Magnetization curves of an Ising model on the 1/5-depleted square lattice, with J₁, J₁′, J₂, J₂′ and J₃

The infinite 1/5-depleted square lattice consists of the integer points (x, y) with x + 2y not divisible by 5, with metric R² = x² + y². Each site has a spin σ = ±1, and H = Σ J σᵢσⱼ, counting each pair once, with couplings labelled by symmetry class.

class | R² | example | pairs per site
1 | 1 | (1,0) to (2,0) | 1
1′ | 1 | (0,1) to (1,1) | 1/2
2 | 2 | (1,0) to (0,1), ends share no class-1 neighbours | 1
2′ | 2 | (1,0) to (2,1), ends share 2 class-1 neighbours | 1/2
3 | 4 | (1,0) to (3,0), a site at its midpoint | 1

Bound the least energy per site E₀ at each magnetization M from 0 to 1, for (J₁, J₁′, J₂, J₂′, J₃) = (8, 7, 1, 3, 3), (6, −4, 2, 3, 1), (10, 9, 10, 3, −4), (20, 17, 8, −2, 1) and (20, 10, 6, −11, −4).

With spatial averages M = ⟨σ⟩ and C = ⟨σᵢσⱼ⟩, the energy per site is E = J₁C₁ + (1/2)J₁′C₁′ + J₂C₂ + (1/2)J₂′C₂′ + J₃C₃. An inequality that holds in every state of a small cluster can be averaged over all the cluster's symmetry images. That makes it a linear constraint on these moments in any configuration, periodic or not. Below, a, b, c, … are the values on a cluster's sites, in order, and brackets give the classes of their pairs. Coexisting domains of two structures attain the chord between their points (M, E). Kanamori's method proves a chord to be E₀ by writing E minus the chord as a sum of nonnegative terms.

For (8, 7, 1, 3, 3), E = 8C₁ + (7/2)C₁′ + C₂ + (3/2)C₂′ + 3C₃. A search of periodic cells suggests these structures, with moments (M, C₁, C₁′, C₂, C₂′, C₃):
I: σ = −1 only where 2x − y ≡ 2, 3 mod 5 (4-site cell); (0, −1, 1, −1, 1, −1); E = −7
II: σ = −1 only where 2x − y ≡ 1, 4, 7 mod 10 (8-site cell); (1/4, −1/2, −1/2, 0, 1/2, 0); E = −5
III: σ = −1 only where x + y ≡ 0 mod 3 (12-site cell); (1/3, −1/3, −1/3, 1/3, 1/3, −1/3); E = −4
IV: σ = −1 only where 2x − y ≡ 3 mod 5 (4-site cell); (1/2, 0, 0, 0, 0, 0); E = 0
V: σ = +1 everywhere; (1, 1, 1, 1, 1, 1); E = 17

On the pair a (1,0), b (2,0) [in class 1], L₁ = ⟨(1−a)(1−b)⟩ = 1 − 2M + C₁ ≥ 0.
On the straight row a (1,0), b (2,0), c (3,0) [ab in class 1; bc in 1′; ac in 3], ⟨(a+b+c)²⟩ = 3 + 2C₁ + 2C₁′ + 2C₃ ≥ 1, as the sum is odd, so L₂ = 1 + C₁ + C₁′ + C₃ ≥ 0.
On (1,0), (0,1), (1,1) [ac in 1; bc in 1′; ab in 2], (a+b+c)² ≥ 1 gives L₃ = 1 + C₁ + C₁′ + C₂ ≥ 0.
On the square a (1,0), b (2,0), c (1,1), d (2,1) [ab, ac, bd, cd in 1; ad, bc in 2′], ⟨(a+b+c+d−1)²⟩ = 5 − 8M + 8C₁ + 4C₂′ ≥ 1, so L₄ = 1 − 2M + 2C₁ + C₂′ ≥ 0.
On a (1,0), b (0,1), c (1,1), d (2,1) [ac, cd in 1; bc in 1′; ab in 2; ad in 2′; bd in 3], ⟨(a+b+c+d−1)²⟩ = 5 − 8M + 4C₁ + 2C₁′ + 2C₂ + 2C₂′ + 2C₃ ≥ 1, so L₅ = 2 − 4M + 2C₁ + C₁′ + C₂ + C₂′ + C₃ ≥ 0.
Chord I–II is exact, as E − (8M − 7) = 2L₁ + (5/2)L₂ + (1/2)L₃ + L₄ + (1/2)L₅ ≥ 0.
On (0,1), (1,1) [in class 1′], L₆ = ⟨(1−a)(1−b)⟩ = 1 − 2M + C₁′ ≥ 0.
Chord II–III is exact, as E − (12M − 8) = 3L₁ + 2L₂ + (1/2)L₄ + L₅ + (1/2)L₆ ≥ 0.
On (1,0), (3,0) [in class 3], L₇ = ⟨(1−a)(1−b)⟩ = 1 − 2M + C₃ ≥ 0.
Chord III–IV is exact, as E − (24M − 12) = 5L₁ + (1/2)L₄ + L₅ + (5/2)L₆ + 2L₇ ≥ 0.
On (1,0), (2,1) [in class 2′], L₈ = ⟨(1−a)(1−b)⟩ = 1 − 2M + C₂′ ≥ 0.
On (1,0), (0,1) [in class 2], L₉ = ⟨(1−a)(1−b)⟩ = 1 − 2M + C₂ ≥ 0.
Chord IV–V is exact, as E − (34M − 17) = 8L₁ + (7/2)L₆ + 3L₇ + (3/2)L₈ + L₉ ≥ 0.

So in a field, with energy E − hM, M = 0 for 0 < h < 8, M = 1/4 for 8 < h < 12, M = 1/3 for 12 < h < 24, M = 1/2 for 24 < h < 34 and M = 1 for h > 34. A linear program at fixed M also bounds E₀, starting from the range that the one-site moment leaves each term alone (Fréchet's inequalities). The table gives its bound at the M of I, II, III and IV as larger clusters are admitted, and the worst gap there, relative to the 7 by which I beats a random arrangement with the same M, which has E = 0.

M | 0 | 1/4 | 1/3 | 1/2 | gap
each term alone (Fréchet) | −17 | −17/2 | −17/3 | 0 | 143%
plus L on ≤ 3 sites | −10 | −27/4 | −17/3 | 0 | 43%
plus L on ≤ 4 sites | −7 | −5 | −4 | 0 | 0

For (6, −4, 2, 3, 1), E = 6C₁ − 2C₁′ + 2C₂ + (3/2)C₂′ + C₃. The candidates are:
I: M = 0, E = −19/2
VI: σ = −1 only where 3x + y ≡ 2, 3 mod 10 (8-site cell); (1/2, 0, 1, 0, 0, 0); E = −2
V: M = 1, E = 17/2

Chord I–VI is exact, as E − (15M − 19/2) = 3L₁ + (3/2)L₄ + L₇ + 2L₉ + 2(1 − C₁′) ≥ 0.
Chord VI–V is exact, as E − (21M − 25/2) = 6L₁ + L₇ + (3/2)L₈ + 2L₉ + 2(1 − C₁′) ≥ 0.
So M = 0 for 0 < h < 15, M = 1/2 for 15 < h < 21 and M = 1 for h > 21. At M = 0 the linear program's bound, with Fréchet's inequalities always kept, drops from −19/2 to −21/2 without L₄. No other single L matters there.

For (10, 9, 10, 3, −4), E = 10C₁ + (9/2)C₁′ + 10C₂ + (3/2)C₂′ − 4C₃. The candidates are:
VII: σ = −1 only where y ≡ 0 mod 2 (8-site cell); (0, 0, 0, −1, −1, 1); E = −31/2
VIII: σ = −1 only where 2x − y ≡ 1, 4, 8, 12 mod 15 (12-site cell); (1/3, −1/3, −1/3, −1/3, 1/3, 1/3); E = −9
IX: σ = −1 only at (0,−1), (0,1), (2,1), (0,3), with periods (4,−2), (2,4) (16-site cell); (1/2, 0, 0, 0, 0, 1); E = −4
V: M = 1, E = 22

On (1,0), (0,1), (2,1) [ab in 2; ac in 2′; bc in 3], (a+b−c)² ≥ 1 gives L₁₀ = 1 + C₂ − C₂′ − C₃ ≥ 0.
On a (1,0), b (2,0), c (0,1), d (1,1), e (2,1), add these lines, whose means follow the arrows:
  −(a + b + c + d) → −4M
  ab + ad + be → 3C₁
  cd → C₁′
  ac → C₂
  bd → C₂′
  −ce → −C₃
Over 2⁵ states the least sum is −3, so L₁₁ = 3 − 4M + 3C₁ + C₁′ + C₂ + C₂′ − C₃ ≥ 0.
Chord VII–VIII is exact, as E − ((39/2)M − 31/2) = (7/4)L₃ + (17/4)L₉ + (5/4)L₁₀ + (11/4)L₁₁ ≥ 0.
Chord VIII–IX is exact, as E − (30M − 19) = (7/2)L₄ + (7/2)L₆ + 6L₉ + 3L₁₀ + L₁₁ ≥ 0.
Chord IX–V is exact, as E − (52M − 30) = 10L₁ + (9/2)L₆ + (3/2)L₈ + 10L₉ + 4(1 − C₃) ≥ 0.
So M = 0 for 0 < h < 39/2, M = 1/3 for 39/2 < h < 30, M = 1/2 for 30 < h < 52 and M = 1 for h > 52. At M = 0 the linear program's bound drops from −31/2 to −69/4 without L₃ and −18 without L₁₀. No other single L matters there.

For (20, 17, 8, −2, 1), E = 20C₁ + (17/2)C₁′ + 8C₂ − C₂′ + C₃. The candidates are:
I: M = 0, E = −43/2
X: σ = −1 only at (1,0), (3,0), (0,1), (2,1), (1,3), (0,4), with periods (4,−2), (2,4) (16-site cell); (1/4, −1/2, −1/2, 0, 1, 0); E = −61/4
VIII: M = 1/3, E = −73/6
XI: σ = −1 only where 3x + y ≡ 1, 9 mod 10 (8-site cell); (1/2, 0, 0, 0, 1, 0); E = −1
V: M = 1, E = 73/2

On a (−1,−1), b (0,−1), c (1,−1), d (−1,0), e (1,0), f (−1,1), g (0,1), k (1,1), add:
  −2(a + b + c + d + e + f + g + k) → −16M
  ad + bc + ek + fg → 4C₁
  ab + ce + df + gk → 4C₁′
  bd + be + dg + eg → 4C₂
  ac + af + ck + fk → 4C₃
Over 2⁸ states the least sum is −8, so L₁₂ = 2 − 4M + C₁ + C₁′ + C₂ + C₃ ≥ 0.
Chord I–X is exact, as E − (25M − 43/2) = (23/2)L₁ + (1/2)L₂ + (15/2)L₃ + (1/2)L₁₂ + (1 − C₂′) ≥ 0.
Chord X–VIII is exact, as E − (37M − 49/2) = 13L₁ + 5L₃ + (3/2)L₆ + L₁₀ + 2L₁₂ ≥ 0.
Chord VIII–XI is exact, as E − (67M − 69/2) = 18L₁ + (13/2)L₆ + 5L₉ + L₁₀ + 2L₁₂ ≥ 0.
Chord XI–V is exact, as E − (75M − 77/2) = 20L₁ + (17/2)L₆ + L₇ + 8L₉ + (1 − C₂′) ≥ 0.
So M = 0 for 0 < h < 25, M = 1/4 for 25 < h < 37, M = 1/3 for 37 < h < 67, M = 1/2 for 67 < h < 75 and M = 1 for h > 75. At M = 0 the linear program's bound drops from −43/2 to −45/2 without L₂ and −219/10 without L₃. No other single L matters there.

For (20, 10, 6, −11, −4), E = 20C₁ + 5C₁′ + 6C₂ − (11/2)C₂′ − 4C₃. The candidates are:
XII: σ = −1 only where x + y ≡ 0 mod 2 (8-site cell); (0, −1, −1, 1, 1, 1); E = −57/2
X: M = 1/4, E = −18
XI: M = 1/2, E = −11/2
V: M = 1, E = 43/2

Chord XII–X is exact, as E − (42M − 57/2) = 18L₁ + 2L₃ + 3L₆ + 4L₁₀ + (3/2)(1 − C₂′) ≥ 0.
Chord X–XI is exact, as E − (50M − 61/2) = 19L₁ + 4L₆ + 5L₁₀ + L₁₂ + (1/2)(1 − C₂′) ≥ 0.
Chord XI–V is exact, as E − (54M − 65/2) = 20L₁ + 5L₆ + 2L₉ + 4L₁₀ + (3/2)(1 − C₂′) ≥ 0.
So M = 0 for 0 < h < 42, M = 1/4 for 42 < h < 50, M = 1/2 for 50 < h < 54 and M = 1 for h > 54. At M = 0 the linear program's bound drops from −57/2 to −61/2 without L₁₀. No other single L matters there.

The searches whose results were kept took 0.2 s, with candidate clusters and inequalities already listed.